Slowest relaxation of collisions that conserve two charges

N particles react by
A + C ⇌ 2B, k = 3 forward, 2 back
A + E ⇌ B + D, k = 3 forward, 1 back
A + F ⇌ B + E, k = 1 forward, 3 back
A + F ⇌ C + D, k = 2 forward, 3 back
B + E ⇌ C + D, k = 2 forward, 1 back
B + F ⇌ C + E, k = 2 forward, 9 back
D + F ⇌ 2E, k = 1 forward, 9 back
at rates k·nn′/N, or k·n(n − 1)/N for like reactants. Bound the master equation's least nonzero decay rate Δ, over all compositions, as N → ∞.

All bounds are rounded outwards (lower ones down, upper ones up). The percentage width comes from the printed bounds.

Write dp/dt = −Hp/N. Detailed balance holds at A:B:C:D:E:F = 3:3:2:3:1:3, so H is similar to a sum of positive terms hᵢⱼ, one for each pair of particles. It conserves n(B) + 2n(C) − 2n(D) − n(E) and n(B) + 2n(C) − n(D) + n(F). Two particles: H = [[3,−4], [−3,4]] on AC,BB; H = [[3,−1], [−3,1]] on AE,BD; H = [[3,−3,−3], [−1,5,−1], [−2,−2,4]] on AF,BE,CD; H = [[2,−9], [−2,9]] on BF,CE; H = [[1,−18], [−1,18]] on DF,EE; and H = 0 on any other pair. So a pair term has norm 19.

Upper bounds. The fractions obey a′ = −3ac − 3ae − 3af + 2b² + bd + 3be + 3cd, b′ = 6ac + 3ae + af − 4b² − bd − 5be − 2bf + cd + 9ce, c′ = −3ac + 2af + 2b² + 2be + 2bf − 4cd − 9ce, d′ = 3ae + 2af − bd + 2be − 4cd − df + 9e², e′ = −3ae + af + bd − 5be + 2bf + cd − 9ce + 2df − 18e², f′ = −3af + 3be − 2bf + 3cd + 9ce − df + 9e². Near an equilibrium, linear observables are eigenfunctions up to an error of order 1/√N, so each nonzero eigenvalue x of the linearized dynamics is at least Δ. Among the species present, its matrix is minus the Jacobian. For absent species it is instead minus the rate matrix of one such particle in that background, which counts as lost when a reaction leaves two of them. A search for equilibria with low x gave these examples. By composition A:B:C:D:E:F,
0:0:0:1:0:0 has [[0,0,0,0,0,0], [0,1,0,0,0,0], [0,0,4,0,0,0], [0,0,0,0,0,0], [0,0,0,0,0,0], [0,0,0,0,0,1]], x³(x − 1)²(x − 4) = 0, so Δ ≤ 1.
0:0:0:0:0:1 has [[3,0,0,0,0,0], [0,2,0,0,0,0], [0,0,0,0,0,0], [0,0,0,1,0,0], [0,0,0,0,0,0], [0,0,0,0,0,0]], x³(x − 1)(x − 2)(x − 3) = 0, so Δ ≤ 1.
1:0:0:6:0:0 has [[0,0,0,0,0,0], [0,6,0,0,−3,0], [0,0,27,0,0,−2], [0,0,0,0,0,0], [0,−6,0,0,3,0], [0,0,−18,0,0,9]]/7, x³(7x − 9)(49x² − 252x + 207) = 0, so Δ ≤ (18 − 3√13)/7 ≤ 1.027.
0:0:1:0:0:9 has [[30,0,0,−3,0,0], [0,18,0,0,−9,0], [0,0,0,0,0,0], [−18,0,0,13,0,0], [0,−18,0,0,9,0], [0,0,0,0,0,0]]/10, x³(10x − 27)(50x² − 215x + 168) = 0, so Δ ≤ (43 − √505)/20 ≤ 1.027.
0:0:0:36:2:1 has [[9,−42,−108,0,0,0], [−7,48,−54,0,0,0], [−2,−6,162,0,0,0], [0,0,0,1,−36,36], [0,0,0,−2,72,−72], [0,0,0,1,−36,36]]/39, x³(39x − 109)(507x² − 2847x + 2944) = 0, so Δ ≤ 1.367.
96:12:1:1536:64:24 has [[267,−1776,−4320,−15,252,288], [−222,2000,−2688,11,−237,−72], [−45,−224,7008,4,−15,−216], [−240,1408,6144,40,−1464,1344], [168,−1264,−960,−61,2661,−3192], [72,−144,−5184,21,−1197,1848]]/1733, so Δ ≤ 1.295.

Lower bounds. H² sums products of pair terms that coincide (≥ 0), share one particle (T) or are disjoint (R ≥ 0). If T + tR ≥ κH for n particles and some fixed t, averaging over the n-subsets of N particles gives T + tR(n − 3)/(N − 3) ≥ κH(N − 2)/(n − 2). For large N the left side is at most H², so Δ ≥ κ/(n − 2). For n = 3, κ is the least generalized eigenvalue away from the zero mode. On the worst classes of connected states on which H acts, leaving out repeated spectra:
AAC,ABB: H = [[6,−4], [−6,4]], T = [[18,−12], [−18,12]], κ = 3
AAF,ABE,ACD,BBD: H = [[6,−3,−3,0], [−2,8,−1,−2], [−4,−2,7,−4], [0,−3,−3,6]], T = [[18,−18,−18,18], [−12,36,3,−16], [−24,6,30,−20], [18,−24,−15,18]], 3κ³ − 28κ² + 58κ + 6 = 0, κ = −0.09870
ABC,BBB: H = [[3,−12], [−3,12]], T = [[24,−96], [−24,96]], κ = 8
ABF,ACE,BBE,BCD: H = [[5,−9,−6,−3], [−2,15,−4,−1], [−1,−3,14,−1], [−2,−3,−4,5]], T = [[15,−54,−30,3], [−12,126,−72,−6], [−5,−54,130,−7], [2,−18,−28,10]], 24κ³ − 428κ² + 2013κ − 1890 = 0, κ = 1.246
ACF,BBF,BCE,CCD: H = [[6,−4,−3,−6], [−3,8,−9,0], [−1,−4,14,−2], [−2,0,−2,8]], T = [[24,−16,6,−42], [−12,40,−90,36], [2,−40,110,−26], [−14,16,−26,32]], 2κ³ − 27κ² + 87κ − 35 = 0, κ = 0.4679
ADE,BDD: H = [[3,−2], [−3,2]], T = [[3,−2], [−3,2]], κ = 1
ADF,AEE,BDE,CDD: H = [[4,−18,−3,−6], [−1,24,−1,0], [−1,−6,6,−2], [−2,0,−2,8]], T = [[12,−144,18,−30], [−8,234,−23,8], [6,−138,15,−10], [−10,48,−10,32]], 14κ³ − 203κ² + 578κ − 51 = 0, κ = 0.09113
AEF,BDF,BEE,CDE: H = [[6,−1,−6,−3], [−3,4,−18,−9], [−1,−1,28,−1], [−2,−2,−4,13]], T = [[21,6,−138,−24], [18,10,−180,−27], [−23,−10,410,−23], [−16,−6,−92,74]], 35κ³ − 748κ² + 3474κ − 1830 = 0, κ = 0.6028
AFF,BEF,CDF,CEE: H = [[6,−3,−3,0], [−2,7,−1,−18], [−4,−2,5,−18], [0,−2,−1,36]], T = [[18,−15,−12,108], [−10,41,18,−558], [−16,36,14,−360], [8,−62,−20,810]], 5κ³ − 126κ² + 237κ + 222 = 0, κ = −0.6824
BCF,CCE: H = [[2,−18], [−2,18]], T = [[18,−162], [−18,162]], κ = 9
BFF,CEF: H = [[4,−9], [−4,9]], T = [[8,−18], [−8,18]], κ = 2
That proves nothing.
For n = 4, t = 1, κ is the least generalized eigenvalue away from the zero mode. On the worst classes of connected states on which H acts, leaving out repeated spectra:
AADF,AAEE,ABDE,ACDD,BBDD: H = [[7,−18,−3,−6,0], [−1,30,−1,0,0], [−2,−12,9,−2,−4], [−4,0,−2,11,−4], [0,0,−3,−3,8]], T + R = [[42,−288,0,−66,36], [−16,540,−32,8,4], [0,−384,69,−4,−44], [−44,96,−4,92,−40], [18,36,−33,−30,44]], 92κ⁴ − 3148κ³ + 32233κ² − 107147κ + 55344 = 0, κ = 0.6280
ADDF,ADEE,BDDE,CDDD: H = [[5,−18,−3,−9], [−2,24,−2,0], [−1,−6,7,−3], [−2,0,−2,12]], T + R = [[26,−162,36,−90], [−18,258,−48,24], [12,−144,32,−30], [−20,48,−20,96]], 16κ³ − 325κ² + 1612κ − 700 = 0, κ = 0.4795
AFFF,BEFF,CDFF,CEEF: H = [[9,−3,−3,0], [−3,9,−1,−18], [−6,−2,6,−18], [0,−4,−2,36]], T + R = [[54,−30,−24,108], [−30,90,36,−594], [−48,72,30,−378], [24,−132,−42,864]], 3κ³ − 90κ² + 359κ + 294 = 0, κ = −0.6950
That proves nothing.

Lower bounds on Δ as n grows. Knabe's version uses only the n-particle gap ε and the pair term's norm, and the other columns are κ/(n − 2):
n | largest matrix | gap ε of H ≥ | Knabe (ε − 19)/(n − 2) | t = 0 | t = 1 | t = 100 | seconds
3 | 4 | 5 | none | fails (≈ −0.68) | fails (≈ −0.68) | fails (≈ −0.68) | 0.05
4 | 8 | 6 | none | fails (≈ −0.35) | fails (≈ −0.35) | fails (≈ −0.35) | 0.08
5 | 10 | 7 | none | fails (≈ −0.11) | fails (≈ −0.11) | fails (≈ −0.11) | 0.1
7 | 20 | 9 | none | 0.192 | 0.192 | 0.192 | 0.8
10 | 47 | 12 | none | 0.416 | 0.449 | 0.450 | 2

So 0.450 ≤ Δ ≤ 1, a width of 55% of the upper bound. A worst state (uncertified) at n = 10, t = 100 has mean composition <1:5:5:4:7:79%, against 0:0:0:0:0:100% for the nearest tied best equilibrium above.